The magnetization curve of a spin-(½, ½, 3/2) Heisenberg strip with three sites, one triangle and one pentagon per cell

Each cell n ∈ ℤ has spins aₙ, bₙ and cₙ of lengths ½, ½ and 3/2 (ħ = 1), and

H = H₀ − h Sᶻ_total, with H₀ = Σₙ [aₙ·bₙ + aₙ·aₙ₊₁ + aₙ·bₙ₊₁ + bₙ·cₙ + cₙ·aₙ₊₂].

Bound M, the ground state's Sᶻ per cell, for h ≥ 0.

Bounds on energies, M and h are rounded outwards (lower ones down, upper ones up). Widths come from the printed bounds.

Let e(h) be the ground-state energy per cell. At h = 1.6, the translates of

K = a₃·b₃ + a₂·a₃ + a₂·b₃ + b₂·c₂ + c₁·a₃ + 0.2 aᶻ₂ − 1.8 aᶻ₃ − 1.8 bᶻ₂ + 0.2 bᶻ₃ − 0.8 cᶻ₁ − 0.8 cᶻ₂

add up to H. The lowest sectors of K begin at −3.672 for total Sᶻ = 0 (52 states), −4.105 for 1 (46), −(57 + 20√3)/20 ≈ −4.5821 for 2 (32) and −4.016 for 3 (17). So e(1.6) ≥ −4.583.

Below, L ≤ e comes in the same way from clusters of up to nine spins, with optimized weights. These are separate certificates, which are not printed, and L(1.6) = −3.937 improves on the bound from K. A matrix-product state with ⟨H₀⟩ ≤ ε and magnetization m (both rounded safely) gives e ≤ U = ε − hm, rounded up. Reversing all spins shows that M ≥ 0 for h > 0. A ground state at h is a trial state at h′, so (h′ − h)M ≤ U(h) − L(h′), and the best h′ on each side gives the last column. A cluster certificate proves M = 2.5 for h > 4.722.

h | ε | m | U | L | proved M
0 | −2.6871 | 0 | −2.6871 | −2.812 | within ±0.65
0.4 | −2.6215 | 0.5 | −2.8215 | −2.961 | 0.02 to 0.88
0.8 | −2.6215 | 0.5 | −3.0215 | −3.207 | 0.26 to 1.15
1.2 | −2.2013 | 0.9005 | −3.2819 | −3.518 | 0.40 to 1.48
1.6 | −1.8441 | 1.1599 | −3.6999 | −3.937 | 0.61 to 1.63
2 | −1.2153 | 1.5 | −4.2153 | −4.465 | 0.87 to 1.80
2.4 | −1.0652 | 1.563 | −4.8164 | −5.048 | 1.09 to 1.95
2.8 | −0.2916 | 1.8611 | −5.5026 | −5.654 | 1.30 to 2.09
3.2 | 0.1155 | 2 | −6.2845 | −6.376 | 1.57 to 2.15
3.6 | 0.2907 | 2.0509 | −7.0925 | −7.174 | 1.79 to 2.21
4 | 0.586 | 2.1283 | −7.9272 | −8 | 1.93 to 2.28
4.4 | 1.1175 | 2.2543 | −8.8014 | −8.858 | 2.03 to 2.38
4.8 | 2.25 | 2.5 | −9.75 | −9.75 | 2.5

The trial states stay at m ≈ 1/2 (1/5 of saturation) from h = 0.4 to 0.8, but with U − L up to 0.1855 there, M is held only loosely. The trial state at h = 0.4 has, averaged over n, ⟨aᶻₙ⟩ = −0.051, ⟨bᶻₙ⟩ = −0.080, ⟨cᶻₙ⟩ = 0.631, ⟨aₙ·bₙ⟩ = −0.099, ⟨aₙ·aₙ₊₁⟩ = −0.077, ⟨aₙ·bₙ₊₁⟩ = −0.103, ⟨bₙ·cₙ⟩ = −1.193 and ⟨cₙ·aₙ₊₂⟩ = −1.149.

At h = 0.8, the rows 0 and 1.6 give (−2.812 + 3.0215)/0.8 ≤ M ≤ (−3.0215 + 3.937)/0.8. That interval depends on the cluster (a run of sites in the order a₁, b₁, c₁, a₂, …) as follows.

best of up to three clusters of each length, by the sum of both L | L(0) | L(1.6) | M(0.8) | width, as a part of saturation | time
c₁…b₃ | −3.25001 | −4.583 | 0 to 1.96 | 78% | 0.2 s
a₁…a₃ | −2.941 | −4.073 | 0.10 to 1.32 | 49% | 0.5 s
c₁…a₄ | −2.859 | −4.033 | 0.20 to 1.27 | 43% | 2 s
first table (up to 9 spins) | −2.812 | −3.937 | 0.26 to 1.15 | 36% | 3 s

The rounded table can't prove an exactly flat plateau, but it limits how wide one can be. A state of magnetization M has ⟨H₀⟩ ≥ L + hM for every row of the first table. To be a ground state it must lie at or below every trial energy, which is possible only between the fields listed here for chosen values of M.

M | ⟨H₀⟩ ≥ | lowest h | highest h
1/2 | −2.761 | 0 | (−1.8441 + 2.761)/(1.1599 − 0.5) ≤ 1.39
3/2 | −1.448 | (−1.448 + 2.2013)/(1.5 − 0.9005) ≥ 1.25 | (0.1155 + 1.448)/(2 − 1.5) ≤ 3.13